Sums of squares for the gap of a 6-state chain with a matrix-product ground state

On an infinite chain with the states |0⟩, |1⟩, |2⟩, |3⟩, |4⟩, |5⟩, Ω has amplitudes ⋯A(s₁)A(s₂)⋯, where
A(0) = [[0,0,0], [0,0,0], [2,0,0]]
A(1) = [[0,0,0], [0,0,0], [0,1,0]]
A(2) = [[0,1,0], [0,0,1], [0,0,0]]
A(3) = [[1,0,0], [0,1,0], [0,0,−1]]
A(4) = [[0,0,0], [1,0,0], [0,1,0]]
A(5) = [[0,0,0], [0,0,2], [0,0,0]]
In H = Σhᵢ, each h projects 2 adjacent sites on the kernel of their density matrix in Ω. Bound the bulk gap Δ.

All bounds are rounded outwards (lower ones down, upper ones up). The percentage width comes from the printed bounds.

The entries of A(s₁)A(s₂) give the 2-site states that occur in Ω:
(1,1): |24⟩ + |33⟩
(1,2): |23⟩ + |32⟩
(1,3): |22⟩ + 2|25⟩
(2,1): 2|20⟩ + |34⟩ + |43⟩ + 4|50⟩
(2,2): |21⟩ + |24⟩ + |33⟩ + |42⟩ + 2|51⟩ + 2|54⟩
(2,3): −|23⟩ + |32⟩ + 2|35⟩ − 2|53⟩
(3,1): 2|03⟩ + |14⟩ − 2|30⟩ + |44⟩
(3,2): 2|02⟩ + |13⟩ − |31⟩ − |34⟩ + |43⟩
(3,3): |12⟩ + 2|15⟩ + |33⟩ + |42⟩ + 2|45⟩
They span 9 of 36 dimensions. Products of length 2 span all 3×3 matrices and 3 sites have exactly 9 zero-energy states. So on any longer stretch those differ only by their end indices, and Ω is the infinite chain's only one. The range of h, split into the parts P that it does not mix, is the orthogonal complement, spanned by these orthogonal vectors (squared norms in brackets):
P₁: φ₁ = |00⟩ (1); φ₂ = |01⟩ (1); φ₃ = |04⟩ (1); φ₄ = |05⟩ (1); φ₅ = |10⟩ (1); φ₆ = |11⟩ (1); φ₇ = |40⟩ (1); φ₈ = |41⟩ (1); φ₉ = |52⟩ (1); φ₁₀ = |55⟩ (1)
P₂: φ₁₁ = |13⟩ + |31⟩ (2); φ₁₂ = |02⟩ − |13⟩ + |31⟩ (3); φ₁₃ = |20⟩ − |34⟩ − |43⟩ (3); φ₁₄ = 2|02⟩ + |13⟩ − |31⟩ + 3|34⟩ − 3|43⟩ (24); φ₁₅ = 4|20⟩ + 2|34⟩ + 2|43⟩ − 3|50⟩ (33)
P₃: φ₁₆ = |03⟩ + |30⟩ (2); φ₁₇ = |14⟩ − |44⟩ (2); φ₁₈ = |03⟩ − 2|14⟩ − |30⟩ − 2|44⟩ (10)
P₄: φ₁₉ = |15⟩ − |45⟩ (2); φ₂₀ = |51⟩ − |54⟩ (2); φ₂₁ = |12⟩ + |21⟩ − |42⟩ (3); φ₂₂ = 2|12⟩ − |15⟩ − |21⟩ − |24⟩ + |33⟩ + |42⟩ − |45⟩ (10); φ₂₃ = 2|12⟩ − |21⟩ + 3|24⟩ − 3|33⟩ + |42⟩ (24); φ₂₄ = 2|12⟩ + 4|15⟩ − 21|21⟩ − |24⟩ + |33⟩ − 19|42⟩ + 4|45⟩ + 10|51⟩ + 10|54⟩ (1040)
P₅: φ₂₅ = 2|22⟩ − |25⟩ (5)
P₆: φ₂₆ = |35⟩ + |53⟩ (2); φ₂₇ = 2|23⟩ − 2|32⟩ + |35⟩ − |53⟩ (10)

The transfer map E(X) = ΣA(s)XA(s)ᵀ is [[1,1,0], [1,1,5], [4,2,1]] on X₁₁,X₂₂,X₃₃, [[1,1], [1,−1]] on X₁₂,X₂₃ (likewise transposed) and −1 on X₁₃ (likewise transposed). From (x + 1)²(x − 5)(x² + 2x + 2)(x² − 2)² = 0 its top eigenvalue is λ = 5, with left eigenvector L = diag(6, 4, 5) and right R = diag(1, 4, 3). The next in modulus is 1.414, so the correlation length is 0.792.

Upper bound. Superpose, with phases zˣ = e^(ikx), the states in which site x has B in place of A, where B(0) = 0, B(1) = 0, B(2) = 2e₂₃, B(3) = e₂₂ − e₃₃, B(4) = e₂₁, B(5) = 4e₂₃ in matrix units eᵢⱼ. A term of H feels only the copies with B under it, and each φ with N ≠ 0 contributes:
φ | N = ⟨φ|BA + zAB⟩ | tr(N†LNR)/‖φ‖²
φ₁₁ | (−1+z)e₃₂ | 20 − 20 cos k
φ₁₂ | (−1−z)e₃₂ | 40/3 + (40/3) cos k
φ₁₃ | (2−z)e₂₁ + (1−z)e₃₂ | 20 − (56/3) cos k
φ₁₄ | 3ze₂₁ + (−2−2z)e₃₂ | 49/6 + (20/3) cos k
φ₁₅ | (−4+2z)e₂₁ + (−2+2z)e₃₂ | 80/11 − (224/33) cos k
φ₁₆ | −2e₃₁ | 10
φ₁₈ | (2−4z)e₃₁ | 10 − 8 cos k
φ₂₁ | e₂₂ | 16/3
φ₂₂ | −ze₁₁ + (−2+z)e₂₂ + (1−z)e₃₃ | 58/5 − (47/5) cos k
φ₂₃ | 3ze₁₁ + (2−3z)e₂₂ + (−3+3z)e₃₃ | 133/6 − (77/4) cos k
φ₂₄ | −ze₁₁ + (18+z)e₂₂ + (1−z)e₃₃ | 1309/260 + (21/40) cos k
φ₂₆ | (−2+2z)e₂₃ | 48 − 48 cos k
φ₂₇ | 2ze₁₂ | 48/5
The sum 190.5 − (9643/88) cos k, over λ²tr(LR) = 925, is the energy per site: 0.3244 at k = π. Less their component 31/37 along Ω, copies 0,1,2,3 sites apart overlap by 0.785, −554/1369, 112/1369, −12/34225, and the Fourier sum of all overlaps is the squared norm per site, 1094/629. So Δ ≤ 0.187. The single mode Σₓe^(ikx)(Oₓ − ⟨O⟩)Ω with O = |5⟩⟨5| and k = π gives 0.546. Optimizing B on 1, 2 sites (45, 270 parameters, 0.1 s) gives Δ ≤ 0.182, 0.158 at k = π.

Lower bounds. Let εₘ be the least nonzero level of m consecutive terms with open ends. Terms more than 1 apart commute, so their products are ≥ 0, and ‖h‖ ≤ 1. Squaring the block and adding its translates, as Knabe did, then gives Δ ≥ (mεₘ − 1)/(m − 1), which no length below makes positive. More flexibly, a semidefinite program makes Σᵢⱼhᵢhⱼ/(m − |i − j|) − γΣhᵢ/m + Y⊗1 − 1⊗Y ≥ 0 on the block, where Y acts on the excited states of m − 1 terms, within each class of strings that they connect. Over all translates Y cancels and only distant products are missing, so H² ≥ γH and Δ ≥ γ.
m | largest matrix | εₘ ≥ | unknowns in Y | γ | seconds
2 | 42 | 0.1411 | 56 | fails (≈ −0.47) | 0.08
3 | 220 | 0.1582 | 2827 | 0.128 | 9.5

What mattered at m = 3. Each version of that inequality is limited by a worst block state (uncertified), whose products at distance 0, 1, … add up to about the best γ, in units of its energy. With Y = 0 it has 13, 54, 33% of its energy on successive terms, whereas Y forces equal shares.
version | % of its energy in the leading parts of h | products by distance | γ
Y = 0 | P₄: 56, P₃: 18, P₂: 12, P₆: 8, the rest: 6 | 1.000, −1.279, 0.079 | none
no products beyond distance 1 | P₄: 30, P₆: 30, P₁: 15, P₂: 11, the rest: 14 | 1.000, −1.122 | none
full | P₄: 34, P₆: 27, P₂: 21, P₃: 12, the rest: 6 | 1.000, −0.967, 0.096 | 0.128
The best trial state puts 3, 27, 9, 28, 1, 32% of its energy in P₁, P₂, P₃, P₄, P₅, P₆.

So 0.128 ≤ Δ ≤ 0.158, a width of 19% of the upper bound. A ring of 5 sites has gap 0.164 (uncertified), but these bounds are for the infinite chain.